Magnetization curves of an Ising model on the square-kagome lattice, with J₁, J₂ and J₅

The infinite square-kagome lattice has sites (−1,−1), (1,−1), (−1,1), (1,1) of type A and (3,0), (0,3) of type B, repeated with periods (6,0) and (0,6), with metric R² = x² + y². Each site has a spin σ = ±1, and H = Σ J σᵢσⱼ, counting each pair once, with couplings labelled by symmetry class.

class | R² | example | pairs per site
1 | 4 | (−1,1) to (1,1), A–A | 2/3
2 | 5 | (1,1) to (3,0), A–B | 4/3
5 | 17 | (1,1) to (−3,0), A–B | 4/3

Bound the least energy per site E₀ at each magnetization M from 0 to 1, for (J₁, J₂, J₅) = (3, 2, −1), (3, 3, 1), (5, −5, 4) and (3, 2, −2).

With spatial averages M = ⟨σ⟩ and C = ⟨σᵢσⱼ⟩, the energy per site is E = (2/3)J₁C₁ + (4/3)J₂C₂ + (4/3)J₅C₅. An inequality that holds in every state of a small cluster can be averaged over all the cluster's symmetry images. That makes it a linear constraint on these moments in any configuration, periodic or not. Below, a, b, c, … are the values on a cluster's sites, in order, and brackets give the classes of their pairs. Coexisting domains of two structures attain the chord between their points (M, E). Kanamori's method proves a chord to be E₀ by writing E minus the chord as a sum of nonnegative terms. Overall M = (2M_A + M_B)/3.

For (3, 2, −1), E = 2C₁ + (8/3)C₂ − (4/3)C₅. A search of periodic cells suggests these structures, with moments (M_A, M_B, C₁, C₂, C₅):
I: σ = +1 only where x − y ≡ 2, 4, 9 mod 12 (12-site cell); (−1/2, 0, 0, −1/2, 1/2); M = −1/3, E = −2
II: σ = −1 only where x − y ≡ 1, 2 mod 3 (6-site cell); (0, 1, −1, 0, 0); M = 1/3, E = −2
III: σ = +1 everywhere; (1, 1, 1, 1, 1); M = 1, E = 10/3

On the triangle a (1,−1), b (−3,0), c (1,1) [types ABA; ac in class 1; ab, bc in 5], ⟨(a−b+c)²⟩ = 3 + 2C₁ − 4C₅ ≥ 1, as the sum is odd, so L₁ = 1 + C₁ − 2C₅ ≥ 0.
On the triangle a (1,−1), b (3,0), c (1,1) [types ABA; ac in 1; ab, bc in 2], (a+b+c)² ≥ 1 gives L₂ = 1 + C₁ + 2C₂ ≥ 0.
Chord I–II is exact, as E + 2 = (2/3)L₁ + (4/3)L₂ ≥ 0.
On (−1,1), (1,1) [types AA; in class 1], L₃ = ⟨(1−a)(1−b)⟩ = 1 − 2M_A + C₁ ≥ 0.
On (3,0), (1,1) [types BA; in class 2], L₄ = ⟨(1−a)(1−b)⟩ = 1 − M_A − M_B + C₂ ≥ 0.
Chord II–III is exact, as E − (8M − 14/3) = (2/3)L₁ + (4/3)L₃ + (8/3)L₄ ≥ 0.

So in a field, with energy E − hM, M = 1/3 for 0 < h < 8 and M = 1 for h > 8. A linear program at fixed M also bounds E₀, starting from the range that the one-site moments leave each term alone (Fréchet's inequalities). The table gives its bound at the M of II as larger clusters are admitted, and the gap there, relative to the 64/27 by which II beats a random arrangement with the same M, which has E = 10/27.

M | 1/3 | gap
each term alone (Fréchet) | −26/9 | 38%
plus L on ≤ 3 sites | −2 | 0

For (3, 3, 1), E = 2C₁ + 4C₂ + (4/3)C₅. The candidates are:
IV: σ = −1 on type A and σ = +1 on type B; (−1, 1, 1, −1, −1); M = −1/3, E = −10/3
V: σ = +1 on type A and σ = −1 on type B; (1, −1, 1, −1, −1); M = 1/3, E = −10/3
III: M = 1, E = 22/3

Chord IV–V is exact, as E + 10/3 = 2L₂ + (4/3)(1 + C₅) ≥ 0.
On (−3,0), (1,1) [types BA; in class 5], L₅ = ⟨(1−a)(1−b)⟩ = 1 − M_A − M_B + C₅ ≥ 0.
Chord V–III is exact, as E − (16M − 26/3) = 2L₃ + 4L₄ + (4/3)L₅ + (4/3)(1 − M_A) ≥ 0.
So M = 1/3 for 0 < h < 16 and M = 1 for h > 16.

For (5, −5, 4), E = (10/3)C₁ − (20/3)C₂ + (16/3)C₅. The candidates are:
VI: σ = +1 only at (3,0), (1,1), (0,3), (−1,5), (1,5), with periods (6,6), (6,−6) (12-site cell); (−1/4, 0, 0, 1/2, −1/2); M = −1/6, E = −6
VII: σ = −1 only where x + y ≡ 2, 3, 4 mod 12 (12-site cell); (1/2, 0, 0, 1/2, −1/2); M = 1/3, E = −6
III: M = 1, E = 2

On (3,0), (−1,1), (1,1) [types BAA; bc in 1; ac in 2; ab in 5], (a+b−c)² ≥ 1 gives L₆ = 1 − C₁ − C₂ + C₅ ≥ 0.
On the sites of L₂, (a−b+c)² ≥ 1 gives L₇ = 1 + C₁ − 2C₂ ≥ 0.
On the sites of L₁, (a+b+c)² ≥ 1 gives L₈ = 1 + C₁ + 2C₅ ≥ 0.
Chord VI–VII is exact, as E + 6 = (4/3)L₆ + (8/3)L₇ + 2L₈ ≥ 0.
Chord VII–III is exact, as E − (12M − 10) = 2L₃ + 4L₅ + (4/3)L₆ + (8/3)L₇ ≥ 0.
So M = 1/3 for 0 < h < 12 and M = 1 for h > 12. At M = 1/3 the linear program's bound, with Fréchet's inequalities always kept, drops from −6 to −86/9 without L₇. No other single L matters there.

For (3, 2, −2), E = 2C₁ + (8/3)C₂ − (8/3)C₅. The candidates are:
I: M = −1/3, E = −8/3
VIII: σ = −1 only where x + y ≡ 2, 4, 9 mod 12 (12-site cell); (1/2, 0, 0, −1/2, 1/2); M = 1/3, E = −8/3
III: M = 1, E = 2

On the sites of L₆, (a−b+c)² ≥ 1 gives L₉ = 1 − C₁ + C₂ − C₅ ≥ 0.
Chord I–VIII is exact, as E + 8/3 = (7/6)L₁ + (7/6)L₂ + (1/3)L₉ ≥ 0.
Chord VIII–III is exact, as E − (7M − 5) = (7/6)L₁ + (7/6)L₃ + (7/3)L₄ + (1/3)L₉ ≥ 0.
So M = 1/3 for 0 < h < 7 and M = 1 for h > 7. At M = 1/3 the linear program's bound drops from −8/3 to −38/9 without L₁. No other single L matters there.

The searches whose results were kept took under 0.01 s, with candidate clusters and inequalities already listed.